Metropolis dynamics of a binary source with two bits of memory

A doubly infinite stationary sequence of bits continues with a 1 after 00, 01, 10 and 11 with probabilities 2/3, 3/4, 1/2 and 3/4. Each site flips at the rate min(1, new probability/old probability). Bound the generator's gap Δ in equilibrium.

All bounds are rounded outwards (lower ones down, upper ones up), and the certificate's g − Σa is rounded down. The percentage width comes from the printed bounds.

Minus the generator is H = Σhᵢ, where hᵢ flips site i (the dot), and is a projector times the sum g of its two rates:
context | 0 → 1 | 1 → 0 | g
00·00 00·10 00·11 01·00 11·00 | 1 | 4/9 | 13/9
00·01 01·01 10·00 10·10 10·11 11·01 | 1 | 8/9 | 17/9
01·10 01·11 11·10 11·11 | 1 | 2/9 | 11/9
10·01 | 9/16 | 1 | 25/16

Path coupling gives Δ ≥ κ if a one-site difference between two copies always heals faster, by κ, than it spreads. It spreads to a neighbour at the difference of that neighbour's two flip rates. The worst contexts, one for each net rate:
context | healing rate | spreading rates at offsets −2,−1,1,2 | net
1000·0001 | 13/9 | 7/16, 0, 0, 7/16 | 41/72
0011·1010 | 11/9 | 0, 2/3, 1/9, 0 | 4/9
0001·1000 | 11/9 | 0, 4/9, 4/9, 0 | 1/3
0001·1100 | 11/9 | 0, 4/9, 2/3, 0 | 1/9
0011·1100 | 11/9 | 0, 2/3, 2/3, 0 | −1/9
So it fails.

On 2 free sites (in parentheses) between fixed ones, the slowest blocks of H are
00(00,01,10,11)00: [[18,−9,−9,0], [−4,13,0,−9], [−4,0,13,−9], [0,−4,−4,8]]/9, eigenvalues 0, 13/9 (×2), 26/9
00(00,01,10,11)10 (and 3 more with this spectrum): [[18,−9,−9,0], [−4,13,0,−9], [−8,0,17,−9], [0,−4,−2,6]]/9, characteristic polynomial x(3x − 5)(81x² − 351x + 302), eigenvalues 0, (39 − √313)/18, 5/3, (39 + √313)/18
01(00,01,10,11)01 (and 3 more with this spectrum): [[225,−81,−144,0], [−144,288,0,−144], [−64,0,208,−144], [0,−32,−128,160]]/144, characteristic polynomial x(1296x³ − 7929x² + 15184x − 9135), eigenvalues 0, 1.26, 1.88, 2.98
01(00,01,10,11)10 (and 3 more with this spectrum): [[18,−9,−9,0], [−8,17,0,−9], [−8,0,17,−9], [0,−2,−2,4]]/9, characteristic polynomial x(9x − 17)(81x² − 351x + 266), eigenvalues 0, (39 − √457)/18, 17/9, (39 + √457)/18

On 3 free sites, the slowest blocks of H are
00(000,001,010,011,100,101,110,111)10 (and 3 more with this spectrum): [[27,−9,−9,0,−9,0,0,0], [−4,22,0,−9,0,−9,0,0], [−8,0,26,−9,0,0,−9,0], [0,−4,−2,15,0,0,0,−9], [−4,0,0,0,22,−9,−9,0], [0,−8,0,0,−8,25,0,−9], [0,0,−4,0,−8,0,21,−9], [0,0,0,−4,0,−2,−2,8]]/9, eigenvalues 0, 1.04, 1.44, 1.86, 2.59, …
01(000,001,010,011,100,101,110,111)10 (and 3 more with this spectrum): [[369,−144,−81,0,−144,0,0,0], [−64,352,0,−144,0,−144,0,0], [−144,0,432,−144,0,0,−144,0], [0,−128,−32,304,0,0,0,−144], [−64,0,0,0,352,−144,−144,0], [0,−128,0,0,−128,400,0,−144], [0,0,−32,0,−128,0,304,−144], [0,0,0,−32,0,−32,−32,96]]/144, eigenvalues 0, 0.950, (41 − 3√33)/18, 2.05, 2.46, …

A short certificate, checked exactly, is M = 0.5{h₁,h₂} + 0.5{h₂,h₃} + {h₁,h₃} + ΣᵢΣ_P aᵢ(P) g(P) Pᵢ ≥ 0, where h = Σg(P) P, with one projector P for each context:
context | g | a₁, a₂, a₃ | g − Σa
00·00 | 13/9 | 0.2, 0, 0.29 | 0.954
00·01 | 17/9 | 0.75, −0.1, 0.28 | 0.958
00·10 | 13/9 | 0.05, 0, 0.44 | 0.954
00·11 | 13/9 | −0.15, 0.25, 0.39 | 0.954
01·00 | 13/9 | 0.4, 0.02, 0.07 | 0.954
01·01 | 17/9 | 1, −0.15, 0.08 | 0.958
01·10 | 11/9 | −0.1, 0.42, −0.05 | 0.952
01·11 | 11/9 | −0.25, 0.6, −0.08 | 0.952
10·00 | 17/9 | 0.3, −0.1, 0.73 | 0.958
10·01 | 25/16 | 0.8, −1, 0.81 | 0.9525
10·10 | 17/9 | 0.05, −0.2, 1.08 | 0.958
10·11 | 17/9 | −0.1, 0, 1.03 | 0.958
11·00 | 13/9 | 0.4, 0.25, −0.16 | 0.954
11·01 | 17/9 | 1, 0, −0.07 | 0.958
11·10 | 11/9 | −0.05, 0.6, −0.28 | 0.952
11·11 | 11/9 | −0.26, 0.8, −0.27 | 0.952
The anticommutators have total weight 1 at each distance up to 2, as in H², and farther terms commute and have products ≥ 0. So the translates of M add up to at most H² − 0.952H, and Δ ≥ 0.952.

The transfer matrix on 00, 01, 10, 11 is [[4,8,0,0], [0,0,3,9], [6,6,0,0], [0,0,3,9]]/12. From x(x − 1)(24x² − 2x + 1) = 0 its top eigenvalue is 1, with left vector (3, 4, 4, 12) and right (1, 1, 1, 1). So P(000) = 1/23, P(001) = 2/23, P(010) = 1/23, P(011) = 3/23, P(100) = 2/23, P(101) = 2/23, P(110) = 3/23, P(111) = 9/23.

Upper bounds. A test function Σₓe^(ikx)uₓ gives Δ ≤ f/S, its Dirichlet form over its variance, per site. Below, [w] is 1 where the string w occurs and 0 elsewhere. For u = [11] at k = 0, f sums probability × rate × |change|² over one direction of each move that contributes: 00(1→0)1 3/46 × 4/9 × 1; 10(1→0)1 3/46 × 8/9 × 1; 1(1→0)00 3/46 × 4/9 × 1; 1(1→0)01 3/46 × 8/9 × 1; 1(1→0)1 9/23 × 2/9 × 4. S is the Fourier sum of the covariances at all distances, and both come from unrounded values. The best few distinct bounds from each length of string, with k the best multiple of π/2 or π/3 for each u:
u | mean | covariance at distance 0, 1, … | k | S | f | Δ ≤
[0] | 7/23 | 112/529, 20/529, −3/529 | 0 | 144/529 | 245/828 | 1.09
[01] | 4/23 | 76/529, −16/529, −9/1058 | π/3 | 36/299 | 173/828 | 1.74
[11] | 12/23 | 132/529, 63/529, 45/2116 | 0 | 12/23 | 12/23 | 1
[011] | 3/23 | 60/529, −9/529, −9/529 | π/3 | 147/1196 | 39/184 | 169/98
[111] | 9/23 | 126/529, 297/2116, 567/8464 | 0 | 711/1058 | 65/92 | 1.06
[1111] | 27/92 | 1755/8464, 567/4232, 0.0790, 0.0377 | 0 | 0.719 | 1209/1472 | 1.15
Optimizing u on 3, 4, 5, 7, 9 sites (4, 8, 16, 64, 256 parameters, 0.6 s) gives Δ ≤ 0.9762, 0.97478, 0.974612, 0.974604, 0.974604 at k = 0.

Lower bounds. Let εₘ be the least nonzero level of m consecutive terms with the worst fixed boundary. Terms more than 2 apart commute, so their products are ≥ 0, and ‖h‖ ≤ 17/9. Squaring the block and adding its translates, as Knabe did, then gives Δ ≥ (mεₘ − 2² × 17/9)/(m − 2). More flexibly, a semidefinite program makes Σᵢⱼhᵢhⱼ/(m − |i − j|) − γΣhᵢ/m + Y⊗1 − 1⊗Y ≥ 0 on the block, where Y acts on the excited states of m − 1 terms, within each class of strings that they connect. Over all translates Y cancels and only distant products are missing, so H² ≥ γH and Δ ≥ γ.
m | largest matrix | εₘ ≥ | that boundary | Knabe | unknowns in Y | γ | seconds
3 | 8 | 0.9497 | 01…10 | none | 96 | 0.9712 | 0.1
4 | 16 | 0.9560 | 01…10 | none | 448 | 0.97423 | 0.2
5 | 32 | 0.9618 | 01…10 | none | 1920 | 0.974571 | 2
6 | 64 | 0.9646 | 01…10 | none | – | not run | 0.04
7 | 128 | 0.9661 | 01…10 | none | – | not run | 0.1
8 | 256 | 0.9670 | 01…10 | 0.0300 | – | not run | 0.6

What mattered at m = 5. Each version of that inequality is limited by a worst block state (uncertified), whose products at distance 0, 1, … add up to about the best γ, in units of its energy. With Y = 0 it has 11, 25, 28, 25, 11% of its energy on successive terms (averaged over degenerate states), whereas Y forces equal shares.
version | % of its energy in the leading contexts | products by distance | γ
Y = 0 | 11·11: 45, 10·11: 10, 11·01: 10, 01·11: 9, the rest: 26 | 1.404, −0.639, 0.117, 0.001, 0.0001 | 0.883
no products beyond distance 2 | 11·11: 45, 01·11: 9, 11·10: 9, 10·11: 8, the rest: 29 | 1.398, −0.546, 0.120 | 0.9716
full | 11·11: 42, 01·11: 10, 11·10: 10, 10·11: 8, the rest: 30 | 1.398, −0.538, 0.112, 0.001, 0.0002 | 0.974571

So 0.974571 ≤ Δ ≤ 0.974604, a width of 0.0034% of the upper bound.